Partition function of an Ising spin glass on an antiprism over a 6-gon

Spins σ = ±1 on sites a to l have H = −ΣJσσ′ over 24 bonds.
J = 1: ac, cd, ce, ef, eg, fg, hi, hj
J = −1: ab, ak, al, bc, bd, bl, de, df, fh, gh, gi, ij, ik, jk, jl, kl
Bound ln Z at kT = 2.

Bounds are rounded outwards (lower ones down, upper ones up), and the gaps between them come from the printed numbers.

As a trial state, keep only the tree ab, bc, bd, df, ef, fg, gh, gi, hj, ik, kl. Correlations multiply along it, with t = tanh(1/2) = 0.4621, so the other bonds' J⟨σσ⟩ are: ac via b, t²; ak via bdfgi, t⁶; al via bdfgik, −t⁷; bl via dfgik, t⁶; cd via b, t²; ce via bdf, −t⁴; de via f, t²; eg via f, t²; fh via g, t²; hi via g, t²; ij via gh, −t³; jk via hgi, t⁴; jl via hgik, −t⁵. Gibbs–Bogoliubov adds (6t² − t³ − t⁵ + 2t⁶ − t⁷)/T to 12 ln 2 + 11 ln cosh(1/2), so ln Z ≥ 10.227. Retuning the tree's correlations gives 10.733, with fg moving most, to 0.89.

If a random tree contains each bond with probability ρ, then H is the mean of tree models with couplings J/ρ, and convexity bounds ln Z from above. With the three trees
al, bc, bl, df, eg, fg, gh, hi, ij, jk, jl
ab, ac, ak, cd, ce, df, gh, gi, hj, ik, kl
ab, ac, ak, bd, de, ef, fh, gi, hj, ik, kl
equally likely, ln Z ≤ 12 ln 2 + 6 ln cosh(3/4) + 5 ln cosh(3/2) ≤ 14.145. Over all 248,832 spanning trees, ρ is the effective resistance: 31/72 on ab, al, bc, cd, de, ef, fg, gh, hi, ij, jk, kl; 35/72 on ac, ak, bd, bl, ce, df, eg, fh, gi, hj, ik, jl. That gives 13.878.

Any n sites can hold Σρ ≤ n − 1, and within that limit the best ρ evens out |J|/ρ. The densest part is the whole graph, with Σ|J| = 24 for eleven tree bonds. So ln Z ≤ 12 ln 2 + 11 ln cosh(12/11) ≤ 13.870, whatever the signs.

Splitting Z by the relative signs of some spins merges them into one, which feels the sum of their fields. Each line bounds one branch's ln Z with its own best ρ, after any constant ΣJσσ′/T among the merged spins.
a = l: field −2b + c − j − 2k; −1/2 + 11 ln 2 + 10 ln cosh(23/20) ≤ 12.6487
a = −l: field c + j; 1/2 + 11 ln 2 + 10 ln cosh(19/20) ≤ 12.0871
a = l = k: field −2b + c − i − 2j; −3/2 + 10 ln 2 + 9 ln cosh(7/6) ≤ 10.527
a = l = −k: field −2b + c + i; 1/2 + 10 ln 2 + 8 ln cosh(17/16) + ln cosh(1) ≤ 11.723
a = −l = k: field c − i; 1/2 + 10 ln 2 + 9 ln cosh(17/18) ≤ 10.961
a = −l = −k: field c + i + 2j; 1/2 + 10 ln 2 + 8 ln cosh(17/16) + ln cosh(1) ≤ 11.723
a = l = k = j: field −2b + c + h − 2i; −5/2 + 9 ln 2 + 8 ln cosh(19/16) ≤ 8.405
a = l = k = −j: field −2b + c − h; −1/2 + 9 ln 2 + 7 ln cosh(15/14) + ln cosh(1) ≤ 9.597
a = l = −k = j: field −2b + c + h; 1/2 + 9 ln 2 + 7 ln cosh(15/14) + ln cosh(1) ≤ 10.597
a = l = −k = −j: field −2b + c − h + 2i; 1/2 + 9 ln 2 + 8 ln cosh(19/16) ≤ 11.405
a = −l = k = j: field c + h − 2i; 1/2 + 9 ln 2 + 7 ln cosh(15/14) + ln cosh(1) ≤ 10.597
a = −l = k = −j: field c − h; 1/2 + 9 ln 2 + 8 ln cosh(15/16) ≤ 9.835
a = −l = −k = j: field c + h; 3/2 + 9 ln 2 + 8 ln cosh(15/16) ≤ 10.835
a = −l = −k = −j: field c − h + 2i; −1/2 + 9 ln 2 + 7 ln cosh(15/14) + ln cosh(1) ≤ 9.597
The table sums Z over these branches and those of further splits, giving each its own retuned tree for the lower bound. The spins are picked greedily for the upper bound, in an untimed search. Gaps are relative to ln Z − 12 ln 2, which by enumeration is 2.909.
spins merged | ln Z ≥ | ln Z ≤ | gap | time
al | 10.789 | 13.100 | 79% | 0.1 s
alk | 10.820 | 12.742 | 66% | 0.2 s
alkj | 10.931 | 12.518 | 55% | 0.4 s
alkji | 10.992 | 12.236 | 43% | 0.7 s
alkjie | 11.089 | 11.963 | 30% | 1 s
alkjied | 11.153 | 11.448 | 10% | 2 s
alkjiedf | 11.169 | 11.359 | 6.5% | 3 s

Of twelve rings of 3 bonds, abl, akl, cde, hij, ijk and jkl are frustrated; of twelve rings of 4 bonds, acbl, bced, cdfe and ghji are frustrated. Enumeration gives the levels −16 (×6), −12 (×74), −8 (×350), −4 (×922), … and ln Z = 11.227. Bethe's choice ρ = 1 gives 11.201. At other temperatures, without branching, ln Z is bounded as follows.
T | tree ≥ | exact | reweighted ≤
8 | 8.41 | 8.51 | 8.73
4 | 8.79 | 9.07 | 9.88
1 | 17.67 | 18.01 | 24.84
1/2 | 33.41 | 33.80 | 48.70